Weighted clusters for the spin-1 Heisenberg model in a field on the rhombohedral lattice, J = (0.6, 1), h = 5

Spins 1 sit on the infinite rhombohedral lattice (triangular layers in ABC stacking). Its 3D cell has one site (A), and A(1,−1,0) is A shifted by (1,−1,0) cells. Each cell's six bonds form two symmetry classes:
class 1, J₁ = 0.6: A–A(1,−1,0), A–A(1,0,1), A–A(0,1,1) (in a layer, making sheets)
class 2, J₂ = 1: A–A(1,0,0), A–A(0,1,0), A–A(0,0,1) (between layers, making a connected net)
H = Σ J Sᵢ·Sⱼ − h Σ Sᶻᵢ counts each bond once, with h = 5 and ħ = 1. Bound the ground-state energy per site, e.

Bounds are rounded outwards (lower ones down, upper ones up), and a tiny safety margin can shift even round values. Unless stated otherwise, gaps and percentages come from the printed numbers.

Let c₁, c₂ be the means of ⟨S·S⟩ over each class and m that of ⟨Sᶻ⟩ over the sites. Then e = 1.8 c₁ + 3c₂ − 5m. Let each bond take the field (25/48)|J| from each end. One bond has S·S = −2, −1, 1 at total spin 0, 1, 2, and its lowest levels there are −1.2, −0.9125, −0.025 in class 1; −2, −73/48, −1/24 in class 2. Term by term, e ≥ −3 × 1.2 − 3 × 2 = −9.6000.

Any state bounds e from above. These repeat a unit along the given cell vectors, perhaps with commuting or disjoint gates on top, so that interval arithmetic can evaluate them on the infinite lattice.
optimized unit | repeated by | e ≤
eleven unentangled spins | (2,−1,0) (1,0,2) (0,3,1) | −2.6873
eleven spins with 66 commuting gates exp(−iθSᶻSᶻ), one a bond, in local axes | (2,−1,0) (1,0,2) (0,3,1) | −2.8913
one 10-site and one 1-site cluster | (2,−1,0) (1,0,2) (0,3,1) | −2.7980
one 10-site and one 1-site cluster joined by three 3-site and one 2-site gate | (2,−1,0) (1,0,2) (0,3,1) | −2.8531

For Anderson's cluster bound, spread one cell's total couplings, 1.8 for c₁, 3 for c₂ and −5 for m, over the matching terms in a cluster, to make an operator W. Averaged over its symmetry copies, ⟨W⟩ = e in the ground state, so e ≥ λ for its lowest eigenvalue λ. The weights can be tuned, and other terms added with weights that cancel over equivalent places, since neither changes that average. These are five of 33 clusters tried with tuned weights, each the best trade-off of bound and simplicity in its size range, except IV, picked as a weaker contrast:
I, a tetrahedron: A, A(1,0,0), A(0,1,0), A(0,0,−1)
II, a triangle with two of its 22 neighbours: A, A(1,0,0), A(0,0,−1), A(0,1,0), A(1,0,−1)
III, a triangle with four of its 22 neighbours: A, A(1,0,0), A(0,0,−1), A(0,1,0), A(0,−1,0), A(1,−1,0), A(0,−1,−1)
IV, A with six of its twelve neighbours: A, A(1,0,0), A(−1,0,0), A(0,1,0), A(0,−1,0), A(0,0,1), A(0,0,−1)
V, a triangle with six of its 22 neighbours: A, A(1,0,0), A(0,0,−1), A(0,1,0), A(1,−1,−1), A(1,0,−1), A(1,−1,0), A(0,−1,−1), A(0,−1,0)

The table has certified lower bounds on e, with the number of free weights in brackets. The gap is from a row's best bound to the best trial state's energy, relative to that energy's magnitude, 2.8913.
cluster | sites | bonds by class | equal weights | tuned weights | added one- and two-site terms | added three-site terms | gap | seconds
I | 4 | 3+3 | −4.7001 | −3.7976 (1) | −3.7976 (3) | none free | 31% | 0.5
II | 5 | 3+5 | −4.6001 | −3.7354 (6) | −3.6925 (27) | −3.6599 (59) | 27% | 2
III | 7 | 6+8 | −4.3028 | −3.5314 (11) | −3.5075 (54) | −3.4512 (184) | 19% | 30
IV | 7 | 6+6 | −5.2715 | −3.5439 (1) | −3.5214 (3) | none free | 22% | 2
V | 9 | 8+13 | −3.8768 | −3.4112 (17) | not run | not run | 18% | 18
On V, tuned weights close 47% of the gap from −3.8768.

Number the sites of III from 1 to 7. Each row's terms share its weight evenly.
for | terms | equal weight | mean in a ground state of that W | tuned weight
c₁ | 1–6, 1–7 | 0.6 | −0.447 | 0.856
c₁ | 2–3 | 0.3 | −0.359 | 0.254
c₁ | 2–4, 3–4 | 0.6 | 0.555 | 0.452
c₁ | 6–7 | 0.3 | −0.847 | 0.238
c₂ | 1–2, 1–3 | 0.75 | −0.761 | 1.035
c₂ | 1–4 | 0.375 | −1.244 | 0.431
c₂ | 1–5 | 0.375 | −1.308 | 0.55
c₂ | 2–6, 3–7 | 0.75 | −0.791 | 0.215
c₂ | 5–6, 5–7 | 0.75 | 0.344 | 0.769
m | 1 | −5/7 | −0.742 | −1.694
m | 2, 3 | −10/7 | 0.550 | −1.069
m | 4 | −5/7 | 0.928 | −0.41
m | 5 | −5/7 | 0.897 | −0.742
m | 6, 7 | −10/7 | 0.408 | −1.085
Equal weights let m be −0.742 on site 1 but 0.928 on the equivalent site 4. Tuning gives these two terms the weights −1.7 and −0.41, and both means become 0.318 in a mixture of the tuned W's lowest states. For total Sᶻ = −1, 0, 1, 2, 3, W's lowest levels are −3.2631, −3.5012, −3.5319, −3.5267, −3.5311, and no other sector goes below the least of them. With these rounded weights, interval Cholesky factorization proves W ≥ −3.5319, so e ≥ −3.5319. The table's −3.5314 comes from a separate certificate, with the weights tuned to seven decimals.

That optimum still tells apart operators that the lattice makes equivalent. Added terms equalize the sets (a), (b) and (c) in turn, each the best of up to four tried, using 16 of the 43 further free weights.
set | added terms | mean just before its turn | weight
(a) | Sᶻ₁(Sᶻ₂)², Sᶻ₁(Sᶻ₃)² | 0.166 | 0.086
(a) | (Sᶻ₁)²Sᶻ₂, (Sᶻ₁)²Sᶻ₃ | 0.195 | 0.239
(a) | Sᶻ₁(Sᶻ₄)² | 0.174 | 0.009
(a) | (Sᶻ₁)²Sᶻ₄ | 0.151 | 0.02
(a) | Sᶻ₁(Sᶻ₅)² | 0.173 | 0.075
(a) | (Sᶻ₁)²Sᶻ₅ | 0.197 | 0.001
(a) | Sᶻ₂(Sᶻ₆)², Sᶻ₃(Sᶻ₇)² | 0.126 | −0.12
(a) | (Sᶻ₂)²Sᶻ₆, (Sᶻ₃)²Sᶻ₇ | 0.140 | −0.119
(a) | Sᶻ₅(Sᶻ₆)², Sᶻ₅(Sᶻ₇)² | 0.093 | −0.121
(a) | (Sᶻ₅)²Sᶻ₆, (Sᶻ₅)²Sᶻ₇ | 0.174 | −0.07
(b) | Sᶻ₁Sᶻ₆, Sᶻ₁Sᶻ₇ | 0.016 | 0.116
(b) | Sᶻ₂Sᶻ₃ | −0.006 | −0.036
(b) | Sᶻ₃Sᶻ₄, Sᶻ₂Sᶻ₄ | 0.021 | −0.018
(b) | Sᶻ₆Sᶻ₇ | −0.053 | −0.062
(c) | Sᶻ₁Sᶻ₂, Sᶻ₁Sᶻ₃ | −0.119 | −0.126
(c) | Sᶻ₁Sᶻ₄ | −0.126 | −0.049
(c) | Sᶻ₁Sᶻ₅ | −0.120 | 0.079
(c) | Sᶻ₂Sᶻ₆, Sᶻ₃Sᶻ₇ | −0.079 | 0.115
(c) | Sᶻ₅Sᶻ₆, Sᶻ₅Sᶻ₇ | −0.120 | −0.019
The 14 earlier weights are now 0.829, 0.261, 0.448, 0.262, 1.005, 0.425, 0.52, 0.231, 0.819, −1.696, −1.141, −0.377, −0.701, −1.085. With this rounding, W ≥ −3.5153, so e ≥ −3.5153, a gain of 0.0166. With unrounded weights, the three steps bring 70%, 15% and 15% of the gain. The table's −3.5075 comes from a separate certificate, with all 54 free weights tuned to seven decimals.

The best lower bound is the table's entry for V with tuned weights, whose certificate isn't printed. So −3.4112 ≤ e ≤ −2.8913, which is 0.2040 to 0.7239 below the unentangled state's −2.6873.
uncertified mean | optimum of cluster V | best trial state | difference × coefficient in e
c₁ | −0.1188 | 0.1208 | 0.4313
c₂ | −0.5635 | −0.4423 | 0.3636
m | 0.3014 | 0.3564 | −0.2750
The last column adds up to 0.5199, which is cluster V's gap.

Retuning cluster III, without added terms, at other values of h gives these bounds, beside its uncertified means:
h | e ≥ | c₁ | c₂ | m
2 | −2.8564 | −0.28 | −0.70 | 0.13
3 | −3.0192 | −0.24 | −0.67 | 0.19
4 | −3.2475 | −0.19 | −0.63 | 0.25
6 | −3.8723 | −0.09 | −0.49 | 0.38
7 | −4.2829 | −0.04 | −0.38 | 0.44
9 | −5.2978 | 0.15 | −0.15 | 0.57
Used as a trial state at another h, the original ground state has energy e + (−m)(h − 5), which can't be below that row's bound. Since e ≤ −2.8913, h = 9 gives m ≤ (−5.2978 + 2.8913)/(−4) ≤ 0.602 and h = 2 gives m ≥ (−2.8564 + 2.8913)/3 ≥ 0.011.